Rydberg blockade on a 10-site patch of the kagome lattice, at detuning Δ = 6

10 atoms sit on a triangular grid of spacing 1 (dots are empty):
   .   1   .
 2   3   4
   5   .   6
 7   8   9
   .  10   .
A radius of 1.9 blockades 23 pairs: 1–2, 1–3, 1–4, 2–3, 2–5, 2–7, 3–4, 3–5, 3–6, 3–8, 4–5, 4–6, 4–9, 5–7, 5–8, 5–9, 6–8, 6–9, 7–8, 7–10, 8–9, 8–10, 9–10. No such pair may be doubly excited. In units of half the Rabi frequency, H = −Σ σˣᵢ − Δk on the allowed configurations, where k counts excited atoms and Δ = 6. Bound the lowest energy E₀.

Bounds, including those on Hψ/ψ, ⟨k⟩ and the cliques' levels, are rounded outwards (lower ones down, upper ones up). Widths come from the printed bounds.

Keeping the blockade only inside the cliques {1,2,3}, {4,6,9}, {5}, {7,8,10} enlarges the space, which can only lower the energy. Each clique is then a superatom whose drive grows as √size, with lowest level −(6 + √(36 + 4×3))/2 > −6.465 and −(6 + √(36 + 4×1))/2 > −6.163, so E₀ ≥ −3×6.465 − 6.163 = −25.558.

Off-diagonal elements are ≤ 0, so E₀ ≥ min Hψ/ψ for any ψ > 0 (Barta). The N(k) configurations with k excitations leave at most F(k) atoms free to be excited. Take ψ = 2.5ᵏ. Then Hψ/ψ (last column) is lowest for an excited set that leaves the most free:
k | N | such a set | its free atoms | F | −k/2.5 − 6k − 2.5F ≥
0 | 1 | {} | {1…10} | 10 | −25
1 | 10 | {1} | {5…10} | 6 | −21.4
2 | 22 | {1,6} | {5,7,10} | 3 | −20.3
3 | 10 | {1,5,6} | {10} | 1 | −21.7
4 | 1 | {1,5,6,10} | {} | 0 | −25.6
So this ψ gives E₀ ≥ −25.60. From above, ψ = 15ᵏ weights the rows by N×225ᵏ, mostly k = 3 (4.25%) and k = 4 (95.70%). The unrounded weights give ⟨k⟩ ≥ 3.956, so E₀ ≤ −(6 + 2/15)⟨k⟩ ≤ −24.26.

Now let ψ be any function of k. Barta gives E₀ ≥ −24.68 if every ratio r(k) = ψ(k+1)/ψ(k) has F(k)r(k) ≤ 24.68 − 6k − k/r(k−1). Rounding each down:
  r(0) = 24.68/10 → 2.468
  r(1) = (24.68 − 6 − 1/2.468)/6 → 3.045
  r(2) = (24.68 − 12 − 2/3.045)/3 → 4.007
  r(3) = (24.68 − 18 − 3/4.007)/1 → 5.931
and finally 24.68 − 24 − 4/5.931 ≈ 0.0056 ≥ 0. This is a tridiagonal eigenproblem with squared off-diagonals (k+1)F(k) = 10, 12, 9, 4. Rayleigh's upper bound replaces F(k) by its mean (k+1)N(k+1)/N(k), giving 10, 2²×22/10 ≈ 8.80, 3²×10/22 ≈ 4.09, 4²×1/10 ≈ 1.60.

Or each excited atom brings its own factor:
atoms | neighbours | factor | true occupation ≈
1, 10 | 1: {2,3,4} | 5.51 | 0.97
2, 7 | 2: {1,3,5,7} | 0.45 | <0.0001
6 | 6: {3,4,8,9} | 5.51 | 0.97
4, 9 | 4: {1,3,5,6,9} | 0.45 | <0.0001
3, 8 | 3: {1,2,4,5,6,8} | 0.45 | <0.0001
5 | 5: {2,3,4,7,8,9} | 5.51 | 0.97
Of the 44 configurations, none is worse than the first of these three:
  none excited, all free: −4×5.51 − 6×0.45 ≥ −24.740
  {1,5,6,10} excited, none free: −24 − 4/5.51 ≥ −24.726
  {2,4,8} excited, none free: −18 − 3/0.45 ≥ −24.667
So E₀ ≥ −24.740, against −25.60 with one factor.

Barta's and Rayleigh's bounds, each optimized separately, with parameters counted after symmetry and widths relative to the 0.649327 that driving provably gains below −24:
  ψ(k), from the two tridiagonal eigenvalues (4 parameters): [−24.6750, −24.2701], 62%
  a factor per excited atom (6 parameters): [−24.7257, −24.6493], 12%
  × a function of k (9 parameters): [−24.65013, −24.64932], 0.12%
  × a factor per free atom (15 parameters): [−24.649337, −24.649327], 0.0015%
  × pair factors at distance 2 in the blockade graph (22 parameters): [−24.649329, −24.649327], <0.001%
  eigenvector (all 44 configurations): [−24.649328, −24.649327]

Eigenvectors also give E₀ ≥ −23.6761 at Δ = 5.75 and −25.6246 at 6.25. By concavity in Δ, the ground state's ⟨k⟩ lies between 4(24.649327 − 23.6761) = 3.892908 and 4(25.6246 − 24.649327) = 3.901092. So a measurement finds the one maximum independent set with probability ≥ ⟨k⟩ − 3 ≥ 0.892908 (numerically 0.90).